Order of two Bloch levels at L in a face-centred cubic lattice with space group Fm3̄m

A particle in the infinite continuum has H = −∇² + V, with

V = −2 C₁ − 0.8 C₂
C₁ = cos x cos y cos z
C₂ = cos 3x cos y cos z + cyclic

Lengths are in units of a/2π and energies of (2πħ/a)²/2m, for a cube of side a. Reciprocal vectors G = (h, j, l) have integer entries that are all even or all odd, and |G|² = h² + j² + l².

At Bloch vector k = (1/2, 1/2, 1/2), sector A is even under (x, y, z) → (z, y, x), and odd under (−x, −z, −y). Sector B is even under (z, y, x) and (−x, −z, −y). Bound their lowest levels, E_A and E_B, and Δ = E_B − E_A. “+ cyclic” adds the two images, under x → y → z → x, of all the terms before it in its sum.

Bounds are rounded outwards (lower ones down, upper ones up). Percentages and bounds on Δ come from the printed numbers.

Term by term, V ≥ v = −(2×1 + 0.8×3) = −4.4.

Sector A has symmetrized waves of kinetic energy 0.75, 2.75, 4.75, …, of which 17 are needed.

function | kinetic energy t | mean square
f₁ = sin(x/2 + y/2 + z/2) | 0.75 | 1/2
f₂ = sin(3x/2 − y/2 − z/2) + cyclic | 2.75 | 3/2
f₃ = sin(3x/2 + 3y/2 − z/2) + cyclic | 4.75 | 3/2
f₄ = sin(5x/2 + y/2 + z/2) + cyclic | 6.75 | 3/2
f₅ = sin(3x/2 + 3y/2 + 3z/2) | 6.75 | 1/2
f₆ = sin(5x/2 − 3y/2 + z/2) + sin(5x/2 + y/2 − 3z/2) + cyclic | 8.75 | 3
f₇ = sin(5x/2 − 3y/2 − 3z/2) + cyclic | 10.75 | 3/2
f₈ = sin(7x/2 − y/2 − z/2) + cyclic | 12.75 | 3/2
f₉ = sin(5x/2 + 5y/2 + z/2) + cyclic | 12.75 | 3/2
f₁₀ = sin(7x/2 + 3y/2 − z/2) + sin(7x/2 − y/2 + 3z/2) + cyclic | 14.75 | 3
f₁₁ = sin(5x/2 + 5y/2 − 3z/2) + cyclic | 14.75 | 3/2
f₁₂ = sin(7x/2 + 3y/2 + 3z/2) + cyclic | 16.75 | 3/2
f₁₃ = sin(7x/2 − 5y/2 − z/2) + sin(7x/2 − y/2 − 5z/2) + cyclic | 18.75 | 3
f₁₄ = sin(9x/2 + y/2 + z/2) + cyclic | 20.75 | 3/2
f₁₅ = sin(7x/2 − 5y/2 + 3z/2) + sin(7x/2 + 3y/2 − 5z/2) + cyclic | 20.75 | 3
f₁₆ = sin(9x/2 − 3y/2 + z/2) + sin(9x/2 + y/2 − 3z/2) + cyclic | 22.75 | 3
f₁₇ = sin(9x/2 − 3y/2 − 3z/2) + cyclic | 24.75 | 3/2

C₁f₁ = −(1/8) f₁ + (1/8) f₂ + (1/8) f₃ + (1/8) f₅
C₂f₁ = −(1/8) f₄ − (1/8) f₆ − (1/8) f₇ + (1/8) f₈ + (1/8) f₁₀ + (1/8) f₁₂
Vf₁ = 0.25 f₁ − 0.25 f₂ − 0.25 f₃ + 0.1 f₄ − 0.25 f₅ + 0.1 f₆ + 0.1 f₇ − 0.1 f₈ − 0.1 f₁₀ − 0.1 f₁₂
C₁f₂ = (3/8) f₁ − (1/4) f₂ − (1/8) f₃ + (1/8) f₄ + (1/8) f₆ + (1/8) f₇
C₂f₂ = −(1/8) f₂ − (1/4) f₃ + (1/4) f₄ − (3/8) f₅ + (1/8) f₆ − (1/4) f₈ + (1/4) f₉ − (1/8) f₁₀ + (1/4) f₁₁ − (1/8) f₁₃ + (1/8) f₁₄ − (1/8) f₁₅ + (1/8) f₁₆ + (1/8) f₁₇
Vf₂ = −0.75 f₁ + 0.6 f₂ + 0.45 f₃ − 0.45 f₄ + 0.3 f₅ − 0.35 f₆ − 0.25 f₇ + 0.2 f₈ − 0.2 f₉ + 0.1 f₁₀ − 0.2 f₁₁ + 0.1 f₁₃ − 0.1 f₁₄ + 0.1 f₁₅ − 0.1 f₁₆ − 0.1 f₁₇

So f₁ has energy θ = 0.75 + 0.25 = 1, and squared couplings (after normalization) w₂ = 0.25²×3 = 0.1875, w₃ = 0.25²×3 = 0.1875, w₄ = 0.1²×3 = 0.03, w₅ = 0.25² = 0.0625, w₆ = 0.1²×6 = 0.06, w₇ = 0.1²×3 = 0.03, w₈ = 0.1²×3 = 0.03, w₁₀ = 0.1²×6 = 0.06 and w₁₂ = 0.1²×3 = 0.03. Orthogonal to f₁ and f₂, H ≥ t + v ≥ 4.75 − 4.4 = 0.35. So E = 0.09 is a lower bound if the Schur complement of H − E on f₁ and f₂ is nonnegative. Each other function lowers that by at most the product of its couplings over t + v − E, which leaves 1/2 × [[a, b], [b, c]], with
a = 0.91 − 0.1875/0.26 − 0.0925/2.26 − 0.06/4.26 − 0.03/6.26 − 0.03/8.26 − 0.06/10.26 − 0.03/12.26 ≥ 0.117
c = 9.78 − 0.6075/0.26 − 0.6975/2.26 − 0.735/4.26 − 0.1875/6.26 − 0.24/8.26 − 0.18/10.26 − 0.06/14.26 − 0.09/16.26 − 0.06/18.26 − 0.03/20.26 ≥ 6.871
|b| = |−0.75 + 0.3375/0.26 + 0.21/2.26 + 0.21/4.26 + 0.075/6.26 + 0.06/8.26 + 0.06/10.26| ≤ 0.716
As a > 0 and ac ≥ b², E_A ≥ 0.09. From above, f₁ + u f₂ has energy (1 − 1.5 u + 10.05 u²)/(1 + 3 u²), and u = 0.1 gives E_A ≤ 0.93.

Sector B starts at t = 0.75, 2.75, 4.75, …, of which 17 are needed.

function | t | mean square
g₁ = cos(x/2 + y/2 + z/2) | 0.75 | 1/2
g₂ = cos(3x/2 − y/2 − z/2) + cyclic | 2.75 | 3/2
g₃ = cos(3x/2 + 3y/2 − z/2) + cyclic | 4.75 | 3/2
g₄ = cos(5x/2 + y/2 + z/2) + cyclic | 6.75 | 3/2
g₅ = cos(3x/2 + 3y/2 + 3z/2) | 6.75 | 1/2
g₆ = cos(5x/2 − 3y/2 + z/2) + cos(5x/2 + y/2 − 3z/2) + cyclic | 8.75 | 3
g₇ = cos(5x/2 − 3y/2 − 3z/2) + cyclic | 10.75 | 3/2
g₈ = cos(7x/2 − y/2 − z/2) + cyclic | 12.75 | 3/2
g₉ = cos(5x/2 + 5y/2 + z/2) + cyclic | 12.75 | 3/2
g₁₀ = cos(7x/2 + 3y/2 − z/2) + cos(7x/2 − y/2 + 3z/2) + cyclic | 14.75 | 3
g₁₁ = cos(5x/2 + 5y/2 − 3z/2) + cyclic | 14.75 | 3/2
g₁₂ = cos(7x/2 + 3y/2 + 3z/2) + cyclic | 16.75 | 3/2
g₁₃ = cos(7x/2 − 5y/2 − z/2) + cos(7x/2 − y/2 − 5z/2) + cyclic | 18.75 | 3
g₁₄ = cos(9x/2 + y/2 + z/2) + cyclic | 20.75 | 3/2
g₁₅ = cos(7x/2 − 5y/2 + 3z/2) + cos(7x/2 + 3y/2 − 5z/2) + cyclic | 20.75 | 3
g₁₆ = cos(9x/2 − 3y/2 + z/2) + cos(9x/2 + y/2 − 3z/2) + cyclic | 22.75 | 3
g₁₇ = cos(9x/2 − 3y/2 − 3z/2) + cyclic | 24.75 | 3/2

C₁g₁ = (1/8) g₁ + (1/8) g₂ + (1/8) g₃ + (1/8) g₅
C₂g₁ = (1/8) g₄ + (1/8) g₆ + (1/8) g₇ + (1/8) g₈ + (1/8) g₁₀ + (1/8) g₁₂
Vg₁ = −0.25 g₁ − 0.25 g₂ − 0.25 g₃ − 0.1 g₄ − 0.25 g₅ − 0.1 g₆ − 0.1 g₇ − 0.1 g₈ − 0.1 g₁₀ − 0.1 g₁₂
C₁g₂ = (3/8) g₁ + (1/4) g₂ + (1/8) g₃ + (1/8) g₄ + (1/8) g₆ + (1/8) g₇
C₂g₂ = (1/8) g₂ + (1/4) g₃ + (1/4) g₄ + (3/8) g₅ + (1/8) g₆ + (1/4) g₈ + (1/4) g₉ + (1/8) g₁₀ + (1/4) g₁₁ + (1/8) g₁₃ + (1/8) g₁₄ + (1/8) g₁₅ + (1/8) g₁₆ + (1/8) g₁₇
Vg₂ = −0.75 g₁ − 0.6 g₂ − 0.45 g₃ − 0.45 g₄ − 0.3 g₅ − 0.35 g₆ − 0.25 g₇ − 0.2 g₈ − 0.2 g₉ − 0.1 g₁₀ − 0.2 g₁₁ − 0.1 g₁₃ − 0.1 g₁₄ − 0.1 g₁₅ − 0.1 g₁₆ − 0.1 g₁₇

Here θ = 0.75 − 0.25 = 0.5, and w₂ = 0.25²×3 = 0.1875, w₃ = 0.25²×3 = 0.1875, w₄ = 0.1²×3 = 0.03, w₅ = 0.25² = 0.0625, w₆ = 0.1²×6 = 0.06, w₇ = 0.1²×3 = 0.03, w₈ = 0.1²×3 = 0.03, w₁₀ = 0.1²×6 = 0.06 and w₁₂ = 0.1²×3 = 0.03. Keeping g₁ and g₂, with E = −0.26 below 4.75 − 4.4:
a = 0.76 − 0.1875/0.61 − 0.0925/2.61 − 0.06/4.61 − 0.03/6.61 − 0.03/8.61 − 0.06/10.61 − 0.03/12.61 ≥ 0.388
c = 7.23 − 0.6075/0.61 − 0.6975/2.61 − 0.735/4.61 − 0.1875/6.61 − 0.24/8.61 − 0.18/10.61 − 0.06/14.61 − 0.09/16.61 − 0.06/18.61 − 0.03/20.61 ≥ 5.72
|b| = |−0.75 − 0.3375/0.61 − 0.21/2.61 − 0.21/4.61 − 0.075/6.61 − 0.06/8.61 − 0.06/10.61| ≤ 1.454
As a > 0 and ac ≥ b², E_B ≥ −0.26. From above, g₁ + u g₂ has energy (0.5 − 1.5 u + 6.45 u²)/(1 + 3 u²), and u = 0.14 gives E_B ≤ 0.40.

So far −1.19 ≤ Δ ≤ 0.31, which leaves the order open. Now let P project on a sector's n functions of least kinetic energy, listed above or not. Ritz's upper bound ignores the rest. Schur's lower bound keeps the couplings to them, but lowers V to −4.4 among them. Aronszajn's lowers W = V + 4.4 ≥ 0 to WP(PWP)⁻¹PW, and also bounds the second level, which Temple's inequality needs.

sector | n | Ritz (upper) | Schur | Aronszajn | Temple | (upper − best lower)/splitting | time
A | 1 | 1.00 | −1.73 | −1.69 | no bound | 421% | 5 ms
A | 3 | 0.893 | 0.839 | 0.840 | 0.750 | 8.3% | 6 ms
A | 7 | 0.882 | 0.870 | 0.870 | 0.835 | 1.9% | 5 ms
A | 16 | 0.87333 | 0.87307 | 0.87308 | 0.87126 | 0.039% | 6 ms
A | 39 | 0.8731244 | 0.8731232 | 0.8731232 | 0.8731046 | 0.00019% | 9 ms
B | 1 | 0.50 | −1.74 | −1.70 | no bound | 344% | 4 ms
B | 3 | 0.33 | 0.14 | 0.16 | −0.10 | 27% | 5 ms
B | 7 | 0.257 | 0.225 | 0.227 | 0.093 | 4.7% | 5 ms
B | 16 | 0.2347 | 0.2335 | 0.2336 | 0.2230 | 0.17% | 5 ms
B | 39 | 0.2337600 | 0.2337554 | 0.2337555 | 0.2336562 | 0.00070% | 8 ms

Hence −0.6393689 ≤ Δ ≤ −0.6393632, and B is lower. Among all the levels at this k (uncertified), E_A is band 2 and E_B is band 1.

First-order perturbation theory gives Δ = −0.5. Second order gives 1 − 0.1875/2 − 0.1875/4 − 0.0925/6 − 0.06/8 − 0.03/10 − 0.03/12 − 0.06/14 − 0.03/16 ≈ 0.8248 for A, which is provably too low, by about 7.6% of |Δ|. For B it gives 0.5 − 0.1875/2 − 0.1875/4 − 0.0925/6 − 0.06/8 − 0.03/10 − 0.03/12 − 0.06/14 − 0.03/16 ≈ 0.3248, which is provably too high, by about 14% of |Δ|.

Against E_B ≈ 0.23376, at n = 7 the Ritz value, 0.25631, is 0.02255 too high and the Schur bound, 0.22576, is 0.00800 too low. The omitted part of the state has mean kinetic energy 15 and mean potential −1.1 (uncertified), where the bound assumes −4.4. Giving every omitted function the least of their kinetic energies, 12.75, makes the Schur bound 0.21869, which multiplies its error by 1.9.